Frustrating spins 3/2 on a square pyramid

All 5 sites have spin s = 3/2. H = Σ J Sᵢ·Sⱼ over 8 bonds:
J = 2 on 2–5, 4–5
J = 1 on 1–2, 1–4, 2–3, 3–4
J = x on 1–5, 3–5
As x rises from 0, bound the first point x* at which the ground state's total spin changes.

Bounds are rounded outwards (lower ones down, upper ones up), and the intercepts and slopes of the states' lines are rounded up. Percentages come from the printed bounds.

Write H = A + xB. For x ≤ 0, Lieb–Mattis applies to the sublattices {1,3,5} and {2,4}, of spins 3×3/2 = 9/2 and 2×3/2 = 3, so S = 3/2. Let E be the lowest energy with S = 3/2, and F that of the other 7 sectors. Certified diagonalization (<0.1 s) gives, at x = 0:
S | multiplets | energy ≥ | slope ⟨B⟩ ≤
1/2 | 20 | −19.373 | 2.948
3/2 | 34 | −22.178 | 4.387
5/2 | 36 | −19.116 | 4.200
7/2 | 30 | −14.775 | 3.952
9/2 | 20 | −9.069 | 3.694
The 3 sectors left out have energy ≥ −1.831.

Split B into solvable pieces, with S(…) summing spins:
  S₅·S(1,3) ≥ −(3/2)×(3 + 1) = −6
So B ≥ −6. By Weyl, F ≥ −19.373 − 6x while E's state at x = 0 gives E ≤ −22.177 + 4.387x, so x* ≥ 2.804/10.387 ≥ 0.269.

E and F are concave, so they lie above their chords and below their states' lines ⟨A⟩ + x⟨B⟩. The spin holds while one of E's lines is under F's chords, and has changed once one of F's lines is under E's chords. A coarse scan first finds the spin changed at x = 1.5, so start there.
x = 1.5: E ≥ −17.027 with line −16.416 − 0.406x, and F ≥ −17.251 (S = 1/2) with line −15.999 − 0.833x.
  −22.177 + 4.387x minus F's chord is −2.804 at 0 and 1.6545 at 1.5, so x* ≥ 1.5×2.804/4.4585 ≥ 0.94.
  −15.999 − 0.833x minus E's chord is 6.179 at 0 and −0.2215 at 1.5, so x* ≤ 1.5×6.179/6.4005 ≤ 1.45.
x = 1.2: E ≥ −17.366 with line −20.473 + 2.59x, and F ≥ −17.07 (S = 1/2) with line −16.561 − 0.423x.
  [0, 1.2] is safe: at worst, at 1.2, −17.365 < −17.070.
  −20.473 + 2.59x minus F's chord is −0.295 at 1.2 and 0.663 at 1.5, so x* ≥ 1.2 + 0.3×0.295/0.958 ≥ 1.292.
  −15.999 − 0.833x minus E's chord is 0.3674 at 1.2 and −0.2215 at 1.5, so x* ≤ 1.2 + 0.3×0.3674/0.5889 ≤ 1.388.
x = 1.35: E ≥ −17.079 with line −18.637 + 1.155x, and F ≥ −17.145 (S = 1/2) with line −16.351 − 0.587x.
  −18.637 + 1.155x minus F's chord is −0.181 at 1.2 and 0.06725 at 1.35, so x* ≥ 1.2 + 0.15×0.181/0.24825 ≥ 1.309.
  −16.351 − 0.587x minus E's chord is 0.3106 at 1.2 and −0.06445 at 1.35, so x* ≤ 1.2 + 0.15×0.3106/0.37505 ≤ 1.325.
x = 1.32: E ≥ −17.1181 with line −19.0699 + 1.4788x, and F ≥ −17.1277 (S = 1/2) with line −16.4029 − 0.5489x.
  −19.0699 + 1.4788x minus F's chord is −0.22534 at 1.2 and 0.009816 at 1.32, so x* ≥ 1.2 + 0.12×0.22534/0.235156 ≥ 1.3149.
  −16.4029 − 0.5489x minus E's chord is 0.30442 at 1.2 and −0.009348 at 1.32, so x* ≤ 1.2 + 0.12×0.30442/0.313768 ≤ 1.3165.

So 1.3149 ≤ x* ≤ 1.3165. The width is 0.12% of the lower end, and Weyl's bound reached 20% of that end. To first order in x, S = 1/2 would cross at (−19.373 + 22.178)/(4.387 − 2.948) ≈ 1.95. Classical spins start to cant near 1.00. Further diagonalization finds a ground state with S = 1/2 at x = 1.32 and 1.5; S = 1/2 or 3/2 (tied to rounding) at x = 2; S = 3/2 at x = 3, 5 and 10.